Which solvable potential comes closest to a Coulomb centre inside an attractive shell?

In the continuum in three dimensions, H = −½∇² + V(r) in atomic units, with V(r) = −1/r − e^(−(r − 3)²). With n radial nodes, bound the levels (n = 0, ℓ = 0), (n = 0, ℓ = 1), (n = 0, ℓ = 2) and (n = 1, ℓ = 1) by pointwise comparison with solvable potentials. Errors, in brackets, are relative to the binding energy.

Bounds are rounded outwards (lower ones down, upper ones up); bounds on U − W may have an extra margin. Errors and the gap come from the printed numbers.

Let U be V plus the centrifugal term. If U − W ≥ c everywhere, min–max puts each level above c plus W's level, and U − W ≤ c puts it below. Each c is proved in interval arithmetic, for rounded parameters. Only some of the forms tried are listed. On each side the last is the best, leaving aside any that barely improves on a simpler one. Errors are measured from the middle of the node count's interval.

For n = 0, ℓ = 0, U = −1/r − e^(−(r − 3)²), and a validated node count gives −0.8835 < E < −0.8834.
- The Coulomb form, W = ½[s(s − 1)/r² − b/r], has the level ½[−b²/(2n + 2s)²]. With s = 1 and b = 2: W = −1/r and U − W ≥ −1.0001, tightest at r ≈ 3.0. Adding ½[−(2/2)²] ≈ −0.5000 gives E ≥ −1.501 (70%).
- Kratzer, with s = 0.74 and b = 0.631: W = −0.0962/r² − 0.3155/r and U − W ≥ −1.2187, tightest at r ≈ 0.28 and 3.0. Adding ½[−(0.631/1.48)²] ≈ −0.0909 gives E ≥ −1.310 (48%).
- Kratzer, with s = 11.5 and b = 85.8: W = 60.375/r² − 42.9/r and U − W ≤ 6.3337, tightest at r ≈ 2.6 and 4.0. Adding ½[−(85.8/23)²] ≈ −6.9581 gives E ≤ −0.624 (29%).
- The pseudoharmonic form, W = ½[s(s − 1)/r² + b²r²], has the level ½[b(4n + 2s + 1)]. With s = 5.15 and b = 0.576: W = 10.68625/r² + 0.165888r² and U − W ≤ −3.9231, tightest at r ≈ 2.4 and 3.8. Adding ½[0.576·11.3] ≈ 3.2544 gives E ≤ −0.668 (24%).
The gap is 73%. This is how far the two best curves lie from U:
r | 0.56 | 1.5 | 2.6 | 3.5 | 4.4
probability inside r | 2% | 16% | 51% | 86% | 98%
Kratzer, below | 0.301 | 0.700 | 0.118 | 0.252 | 0.927
pseudoharmonic, above | 31.993 | 1.972 | 0.016 | 0.046 | 0.209

For n = 0, ℓ = 1, U = −1/r − e^(−(r − 3)²) + 1/r², and a validated node count gives −0.6846 < E < −0.6845.
- Coulomb, with s = 2 and b = 2.68: W = 1/r² − 1.34/r and U − W ≥ −0.8871, tightest at r ≈ 3.0. Adding ½[−(2.68/4)²] ≈ −0.2245 gives E ≥ −1.112 (62%).
- The Morse form, W = ½[α²b²(e^(−2α(r − s)) − 2e^(−α(r − s)))], has the level ½[−α²(b − n − ½)²] if b > n + ½, on the whole line, which only lowers it. With α = 0.41, s = 2.65 and b = 3.77: W = 1.194594245[e^(−0.82(r − 2.65)) − 2e^(−0.41(r − 2.65))] and U − W ≥ −0.0507, tightest at r ≈ 0.80, 3.0 and 17. Adding ½[−(0.41·3.27)²] ≈ −0.8987 gives E ≥ −0.950 (39%).
- Kratzer, with s = 11.5 and b = 84.5: W = 60.375/r² − 42.25/r and U − W ≤ 6.2338, tightest at r ≈ 2.6 and 4.0. Adding ½[−(84.5/23)²] ≈ −6.7488 gives E ≤ −0.515 (25%).
- Pseudoharmonic, with s = 5.52 and b = 0.591: W = 12.4752/r² + 0.1746405r² and U − W ≤ −4.1061, tightest at r ≈ 2.5 and 3.8. Adding ½[0.591·12.04] ≈ 3.5578 gives E ≤ −0.548 (20%).

For n = 0, ℓ = 2, U = −1/r − e^(−(r − 3)²) + 3/r², and a validated node count gives −0.4367 < E < −0.4366.
- Morse, with α = 0.57, s = 2.78 and b = 2.44: W = 0.96716232[e^(−1.14(r − 2.78)) − 2e^(−0.57(r − 2.78))] and U − W ≥ −0.061, tightest at r ≈ 0.97, 3.1 and 13. Adding ½[−(0.57·1.94)²] ≈ −0.6114 gives E ≥ −0.673 (54%).
- Kratzer, with s = 11.4 and b = 80.6: W = 59.28/r² − 40.3/r and U − W ≤ 5.9405, tightest at r ≈ 2.6 and 4.1. Adding ½[−(80.6/22.8)²] ≈ −6.2484 gives E ≤ −0.307 (30%).
- Pseudoharmonic, with s = 5.97 and b = 0.598: W = 14.83545/r² + 0.178802r² and U − W ≤ −4.1899, tightest at r ≈ 2.5 and 3.8. Adding ½[0.598·12.94] ≈ 3.8691 gives E ≤ −0.320 (27%).

For n = 1, ℓ = 1, U = −1/r − e^(−(r − 3)²) + 1/r², and a validated node count gives −0.08149 < E < −0.08148.
- The search found no useful lower bound of this kind.
- Oscillator, with s = 2 and b = 0.0109: W = 1/r² + 0.000059405r² and U − W ≤ −0.07374, tightest at r ≈ 20. Adding ½[0.0109·9] ≈ 0.04905 gives E ≤ −0.0246 (70%).
- Coulomb, with s = 2 and b = 2: W = 1/r² − 1/r and U − W ≤ 0, tightest at r = 0 and ∞. Adding ½[−(2/6)²] ≈ −0.05556 gives E ≤ −0.0555 (32%).

By these comparisons, the step from (n = 0, ℓ = 0) up to (n = 0, ℓ = 1) is at most 0.8.